Building a superpotential for a Gaussian shell, one function at a time

In the continuum in three dimensions, H = −∇² + V(r) (ħ = 1, mass ½), with V(r) = −40e^(−(r − 1)²). Bound the lowest level E with ℓ = 3 and with ℓ = 6 by factorizing H. Errors are relative to the binding energy.

Bounds are rounded outwards (lower ones down, upper ones up). Errors come from the printed numbers, unless stated otherwise.

For ℓ = 3 and any φ(r), let A = d/dr − 4/r + φ. On reduced radial functions H = A†A + L, where L = V + φ′ + 8φ/r − φ², so E ≥ inf L (Barta), as A†A ≥ 0. If the solution of Au = 0 has a finite norm and energy, it gives the upper bound ⟨L⟩. Maximizing inf L is a convex problem. Of 27 candidate terms, each step adds the one that does best and can be rounded and proved in interval arithmetic, with near ties going to the shorter formula. A few of the others, picked by rank, are compared with it, using unrounded and uncertified optima. The tables give each step's bounds, L at a few radii, and the time to round and prove the lower bound. Errors are measured from the middle of the node count's interval.

1. Alone, r e^(−0.04r²) leaves an error of 9.4%. Using r e^(−0.2r) instead would make it 1.3 times as large, and using r/(25 + r²) instead would make it 1.4 times as large. With φ = 2.8r e^(−0.04r²), L = 25.2e^(−0.04r²) − 0.224r²e^(−0.04r²) − 7.84r²e^(−0.08r²) − 40e^(−(r − 1)²) ≥ −25.1, tightest at r ≈ 1.2.
2. Adding r e^(−r²) removes 19% of the error. That gain would be 92% as large with r e^(−0.2r), under 1% with 1/√r and under 1% with a constant. With φ = 2.85r e^(−0.04r²) − r e^(−r²), L = 25.65e^(−0.04r²) − 0.228r²e^(−0.04r²) − 8.1225r²e^(−0.08r²) − 40e^(−(r − 1)²) − 9e^(−r²) + 2r²e^(−r²) + 5.7r²e^(−1.04r²) − r²e^(−2r²) ≥ −24.7, tightest at r ≈ 1.2 and 4.0.
3. Adding r/(1 + r²) removes 91% of the error. That gain would be 99.8% as large with r e^(−0.5r), 81% with r/√(0.25 + r²) and 34% with 1/r. With φ = 2.2r e^(−0.04r²) − 6.5r e^(−r²) + 4.88r/(1 + r²), φ′ = (2.2 − 0.176r²)e^(−0.04r²) + (13r² − 6.5)e^(−r²) − 4.88(1 + r)(r − 1)/(1 + r²)² and L ≥ −23.11, tightest at r ≈ 0.86 and 1.4.

A validated node count gives −22.95350 < E < −22.95349.
step | lower | error | upper | error | L(0.6) | L(0.99) | L(1.3) | L(1.5) | L(2) | time
1 | −25.1 | 9.4% | u ∉ L² | – | −12.1 | −23.1 | −24.9 | −23.3 | −16.8 | 10 ms
2 | −24.7 | 7.6% | u ∉ L² | – | −16.3 | −23.7 | −24.4 | −22.7 | −16.9 | 40 ms
3 | −23.11 | 0.68% | −22.9471 | 0.028% | −22.32 | −23.05 | −23.08 | −23.05 | −21.19 | 60 ms

Refitting without one term multiplies the final unrounded error by 2.9 (r e^(−0.04r²)), 13 (r e^(−r²)) and 11 (r/(1 + r²)). At step 3 the dual optimum (uncertified), the lowest-energy distribution that these terms can't rule out, puts probabilities 0.2497, 0.7403 and 0.0100 at r ≈ 0.8495, 1.396 and 3.698. Its ⟨r⟩ ≈ 1.28 and ⟨V⟩ ≈ −35.1 compare with the true 1.27 and −35.1.

For ℓ = 6, L = V + φ′ + 14φ/r − φ².

1. Alone, r/(4 + r²) leaves an error of 40%. Using r e^(−0.5r) instead would make it about the same, and using r e^(−0.25r²) instead would make it 1.5 times as large. With φ = 20r/(4 + r²), L = 300/(4 + r²) − 440r²/(4 + r²)² − 40e^(−(r − 1)²) ≥ −8.52, tightest at r ≈ 1.5. Here u = r⁷ (4 + r²)⁻¹⁰.
2. Adding r e^(−r²) removes 71% of the error. That gain would be 82% as large with r/(1 + r²). With φ = 22r/(4 + r²) − 4.5r e^(−r²), L = 330/(4 + r²) − 528r²/(4 + r²)² − 40e^(−(r − 1)²) − 67.5e^(−r²) + 9r²e^(−r²) + 198r²e^(−r²)/(4 + r²) − 20.25r²e^(−2r²) ≥ −6.8, tightest at r ≈ 1.6. Here u = r⁷ (4 + r²)⁻¹¹ exp(−2.25e^(−r²)).
3. Adding e^(−2r) removes 62% of the error. That gain would be 93% as large with r e^(−0.5r). With φ = 22.4375r/(4 + r²) − 9r e^(−r²) + 11.8e^(−2r), φ′ = −22.4375(2 + r)(r − 2)/(4 + r²)² + (18r² − 9)e^(−r²) − 23.6e^(−2r) and L ≥ −6.36, tightest at r ≈ 1.7.

A validated node count gives −6.0888 < E < −6.0887.
step | lower | error | upper | error | L(0.9) | L(1.3) | L(1.6) | L(1.9) | L(2) | time
1 | −8.52 | 40% | −5.58 | 8.4% | 7.36 | −6.80 | −8.35 | −5.80 | −4.72 | 10 ms
2 | −6.8 | 12% | −6.048 | 0.67% | −4.68 | −6.08 | −6.79 | −5.80 | −5.26 | 40 ms
3 | −6.36 | 4.5% | −6.074 | 0.24% | −4.81 | −6.14 | −6.33 | −6.04 | −5.73 | 60 ms

At step 3 the dual optimum (uncertified), the lowest-energy distribution that these terms can't rule out, puts probabilities 0.22 and 0.78 at r ≈ 1.11 and 1.68. Its ⟨r⟩ ≈ 1.55 and ⟨V⟩ ≈ −28.3 compare with the true 1.57 and −28.1.

These factorizations alone put the excitation energy between 16.58 and 17.04.